Ground-state bootstrap of a Kerr oscillator with one- and two-photon driving

A bosonic mode a has, with no cut-off on the number of quanta,
  H = 0.25a†³a³ + 0.5a†²a² − 2a†a + (a† + a) + 2(a†² + a²).
Bound its lowest eigenvalue E₀ on both sides.

Bounds, including derived ones, are rounded outwards (lower ones down, upper ones up). Widths and growth factors come from the printed numbers, and keep two significant digits.

Means are taken in a ground state, averaged over complex conjugation, so they are real. The equation of motion is
  [a, H] = 0.75a†²a³ + a†a² + 4a† − 2a + 1
For y(m, n) = ⟨a†ᵐaⁿ⟩, stationarity is the recursion
  0.75(m − n) y(m + 2, n + 2) + 0.25(m − n)(3m + 3n + 1) y(m + 1, n + 1) − 4n y(m + 1, n − 1) + 0.25(m − n)(m² + mn + n² − m − n − 8) y(m, n) + 4m y(m − 1, n + 1) − n y(m, n − 1) + m y(m − 1, n) − 2n(n − 1) y(m, n − 2) + 2m(m − 1) y(m − 2, n) = 0
Some of its first cases, as ⟨[O, H]⟩ = 0, are
  O = a: 0.75⟨a†²a³⟩ + ⟨a†a²⟩ + 2⟨a⟩ + 1 = 0
  O = a²: 1.5⟨a†²a⁴⟩ + 3.5⟨a†a³⟩ − 3⟨a²⟩ + 8⟨a†a⟩ + 2⟨a⟩ + 4 = 0
  O = a†a²: 0.75⟨a†³a⁴⟩ + 2.5⟨a†²a³⟩ − 4⟨a³⟩ + 7⟨a†a²⟩ − ⟨a²⟩ + 2⟨a†a⟩ + 4⟨a⟩ = 0
  O = a³: 2.25⟨a†²a⁵⟩ + 7.5⟨a†a⁴⟩ − 1.5⟨a³⟩ + 12⟨a†a²⟩ + 3⟨a²⟩ + 12⟨a⟩ = 0
No operator lowers the ground energy, so ⟨O†[H, O]⟩ ≥ 0:
  O = a: −0.75⟨a†³a³⟩ − ⟨a†²a²⟩ − 4⟨a²⟩ + 2⟨a†a⟩ − ⟨a⟩ ≥ 0
  O = a†: 0.75⟨a†³a³⟩ + 3.25⟨a†²a²⟩ + 4⟨a²⟩ + ⟨a⟩ − 2 ≥ 0
  O = a†a: −8⟨a²⟩ − ⟨a⟩ ≥ 0
  O = a²: −1.5⟨a†⁴a⁴⟩ − 3.5⟨a†³a³⟩ − 8⟨a†a³⟩ + 3⟨a†²a²⟩ − 2⟨a†a²⟩ − 4⟨a²⟩ ≥ 0
  O = a†²: 1.5⟨a†⁴a⁴⟩ + 15.5⟨a†³a³⟩ + 8⟨a†a³⟩ + 36⟨a†²a²⟩ + 2⟨a†a²⟩ + 20⟨a²⟩ + 9⟨a†a⟩ + 4⟨a⟩ − 6 ≥ 0

For a short certificate, H equals −9.13 + v†Gv, where the positive pivots of G's Gaussian elimination show that it is a sum of squares:
  v = (a†a², a², a†a, a, a†, 1), G = [0.25, −0.03994, 0.03994, −0.2418, 0.356, −0.09; −0.03994, 0.451, −0.356, 0.2161, 0, 1.965; 0.03994, −0.356, 0.2826, −0.17814, 0.0121, −1.552; −0.2418, 0.2161, −0.17814, 0.3064, −0.321, 0.8662; 0.356, 0, 0.0121, −0.321, 0.515, 0.1217; −0.09, 1.965, −1.552, 0.8662, 0.1217, 8.615], pivots ≈ 0.25, 0.44, 0.0013, 0.0017, 5.5×10⁻⁴, 0.014
So E₀ ≥ −9.13.

By themselves, squares O†O with O above degree 3 add nothing, since their leading terms can't cancel. They count in the rows that impose both ⟨O†O⟩ ≥ 0 and ⟨O†[H, O]⟩ ≥ 0. The table has the least and greatest ⟨H⟩ that the constraints allow, for all O up to a degree, from exactly checked semidefinite duals. The width between them is relative to 0.728, the best upper bound's gain over the best coherent state, whose energy is about −8.246.

constraints | free moments | lower | upper | width | seconds
squares only | 15 | −9.035 | none | — | 0.02
both, degree 3 | 17 | −9.035 | −6.985 | 2.8 | 0.06
both, degree 4 | 22 | −8.994 | −8.909 | 0.12 | 0.1
both, degree 5 | 27 | −8.974498311 | −8.953 | 0.030 | 0.2
both, degree 6 | 32 | −8.974498311 | −8.954 | 0.028 | 0.6
both, degree 7 | 37 | −8.974498311 | −8.974498309 | 2.7×10⁻⁹ | 1

A trial state with 70 oscillator states gives E₀ ≤ −8.974498309. With constraints left out at degree 6, and a looser tolerance that alone can cost up to 8×10⁻⁹, each bound's distance from the opposite end of the best interval, [−8.974498311, −8.974498309], grows by the factor in brackets:

restriction | lower | upper
O above degree 3 only annihilates | −9.011 (×1.8×10⁷) | −8.728 (×12)
O above degree 3 has at most one creation operator | −8.974531 (×16000) | −8.947 (×1.3)
⟨O†[H, O]⟩ ≥ 0 only to degree 5, stationarity kept | −8.974498314 (×2.5) | −8.953 (×1.0)
⟨O†O⟩ only to degree 5 | −8.974498315 (×3.0) | −8.953 (×1.0)

With ⟨H⟩ at most the trial state's energy, the constraints bound other means, beside uncertified values.

mean of | certified at degree 6 | an optimum with squares only
a†a | [2.59478, 2.59479] | 2.63
a†²a² | [5.62948, 5.62949] | 5.76
a† + a | [−0.31904, −0.31903] | −0.31
a†² + a² | [−4.41359, −4.41358] | −4.42

The best coherent state, rounded to a = −0.1 + 1.5i, gives E₀ ≤ −8.240. On the Fock states |0⟩, |2⟩, |3⟩, |4⟩, |5⟩,
  H = [0, 2√2, 0, 0, 0; 2√2, −3, √3, 4√3, 0; 0, √3, −1.5, 2, 4√5; 0, 4√3, 2, 4, √5; 0, 0, 4√5, √5, 15],
and the vector (−0.34, 1, −0.33, −0.54, 0.18) gives E₀ ≤ −8.29. The ratio ⟨a†²a²⟩/⟨a†a⟩² is in [0.8361, 0.8362], so the number distribution is narrower than Poisson's.